Bounds on the width of the lowest band of a planar rotor in the potential cos 3φ + 25 cos 4φ

A planar rotor has H = (n − g)² + V in units of its rotational constant, with V = cos 3φ + 25 cos 4φ and n = −i d/dφ on functions of period 2π. A flux of g quanta threads its ring. Bound the width of the lowest band, Δ, which is the ground energy at g = ½ minus that at g = 0.

Bounds, including derived ones, are rounded outwards (lower ones down, upper ones up). The relative width of Δ's interval comes from the printed numbers.

Gauging g away makes ψ periodic at g = 0 and antiperiodic at g = ½. Let E₀ be the lowest periodic level, and E₊ and E₋ the lowest even and odd antiperiodic ones, so that Δ = min(E₊, E₋) − E₀. In z = cos φ, V = 200z⁴ + 4z³ − 200z² − 3z + 25. Each of these states has the sign of a known function G, so μₜ = ∫zᵗ Gψ dφ are moments of a positive measure (Handy and Bessis). Write (H − E)Gh = GR, with primes for d/dz. Then ∫GRψ = 0 for h = zᵗ is their recursion, and their Hankel minors are nonnegative.
For E₀, with G = 1 and μ₀ = 1:
  R = (z² − 1)h″ + zh′ + (200z⁴ + 4z³ − 200z² − 3z + 25 − E)h
  200μₜ₊₄ + 4μₜ₊₃ − 200μₜ₊₂ − 3μₜ₊₁ + [(t² + 25) − E]μₜ − t(t − 1)μₜ₋₂ = 0
  μ₄ = −0.125 + 0.005E + 0.015μ₁ + μ₂ − 0.02μ₃
  μ₅ = (25 − E − 1303μ₁ + 50Eμ₁ − 50μ₂ + 10004μ₃)/10000
  μ₆ = (−57525 + 2501E + 8803μ₁ − 50Eμ₁ + 427550μ₂ + 2500Eμ₂ − 12504μ₃)/500000
  μ₂μ₄ − μ₃² = −0.125μ₂ + 0.005Eμ₂ + 0.015μ₁μ₂ + μ₂² − 0.02μ₂μ₃ − μ₃² ≥ 0
For E₊, with G = cos(φ/2) and μ₀ = 1:
  R = (z² − 1)h″ + (2z − 1)h′ + (200z⁴ + 4z³ − 200z² − 3z + 25.25 − E)h
  200μₜ₊₄ + 4μₜ₊₃ − 200μₜ₊₂ − 3μₜ₊₁ + [0.25(4t² + 4t + 101) − E]μₜ − tμₜ₋₁ − t(t − 1)μₜ₋₂ = 0
  μ₄ = (−101 + 4E + 12μ₁ + 800μ₂ − 16μ₃)/800
  μ₅ = (301 − 4E − 5462μ₁ + 200Eμ₁ − 200μ₂ + 40016μ₃)/40000
  μ₆ = (−232801 + 10004E + 55462μ₁ − 200Eμ₁ + 1687700μ₂ + 10000Eμ₂ − 50016μ₃)/2000000
  μ₂μ₄ − μ₃² = (−101μ₂ + 4Eμ₂ + 12μ₁μ₂ + 800μ₂² − 16μ₂μ₃ − 800μ₃²)/800 ≥ 0
For E₋, with G = sin(φ/2) and μ₀ = 1:
  R = (z² − 1)h″ + (2z + 1)h′ + (200z⁴ + 4z³ − 200z² − 3z + 25.25 − E)h
  200μₜ₊₄ + 4μₜ₊₃ − 200μₜ₊₂ − 3μₜ₊₁ + [0.25(4t² + 4t + 101) − E]μₜ + tμₜ₋₁ − t(t − 1)μₜ₋₂ = 0
  μ₄ = (−101 + 4E + 12μ₁ + 800μ₂ − 16μ₃)/800
  μ₅ = (−99 − 4E − 5462μ₁ + 200Eμ₁ − 200μ₂ + 40016μ₃)/40000
  μ₆ = (−232401 + 10004E + 15462μ₁ − 200Eμ₁ + 1687700μ₂ + 10000Eμ₂ − 50016μ₃)/2000000
  μ₂μ₄ − μ₃² = (−101μ₂ + 4Eμ₂ + 12μ₁μ₂ + 800μ₂² − 16μ₂μ₃ − 800μ₃²)/800 ≥ 0

An h with R > 0 contradicts this, and so excludes E. The table has the best bounds found as more moments are used, each with an exactly checked h. Diagonalization guides the search for E.

moments up to | E₀ | E₊ | E₋ | Δ | seconds
z⁴ | [−25.72, 26.03] | [−25.54, 26.31] | [−25.47, 26.38] | ≤ 52.1 | 0.09
z⁶ | [−25.45, 24.70] | [−25.18, 25.77] | [−24.17, 24.78] | ≤ 50.3 | 0.09
z⁸ | [−18.34, 0.02] | [−18.55, 2.02] | [−17.91, 1.79] | ≤ 20.2 | 0.1
z¹⁰ | [−18.14, 0.02] | [−18.07, 0.75] | [−17.73, 0.64] | ≤ 18.8 | 0.1
z¹² | [−13.61, −10.40] | [−13.62, −10.53] | [−13.54, −10.29] | ≤ 3.08 | 0.2
z¹⁶ | [−12.70, −12.36] | [−12.69, −12.47] | [−12.68, −12.13] | ≤ 0.23 | 0.2
z²⁰ | [−12.589, −12.574] | [−12.587, −12.576] | [−12.520, −12.493] | ≤ 0.013 | 0.3
z²⁴ | [−12.58215, −12.58164] | [−12.58197, −12.58163] | [−12.50660, −12.50565] | ≤ 0.00052 | 0.4
z²⁸ | [−12.581901, −12.581888] | [−12.5818037, −12.5817963] | [−12.506162, −12.506138] | [0.0000843, 0.0001047] | 0.6
z³² | [−12.58189485, −12.58189462] | [−12.58180008, −12.58179995] | [−12.50614978, −12.50614935] | [0.00009454, 0.00009490] | 0.9
z⁴⁰ | [−12.5818947365, −12.5818947362] | [−12.5818000167, −12.5818000165] | [−12.5061495748, −12.5061495746] | [0.0000947195, 0.0000947200] | 1

The last interval for Δ has a width of 5.3×10⁻⁶ times its midpoint. At g = ½ the ground state is even about φ = 0 in this gauge, and the first excitation energy lies in [0.0756504417, 0.0756504421].

The same method gives Δ as the moment of inertia is scaled, with V and the unit of energy kept. The factors 2 and 3 were not tried, as diagonalization gives too small a Δ there.

factor | Δ
0.5 | [0.039624, 0.039659]
1 | [0.0000947195, 0.0000947200]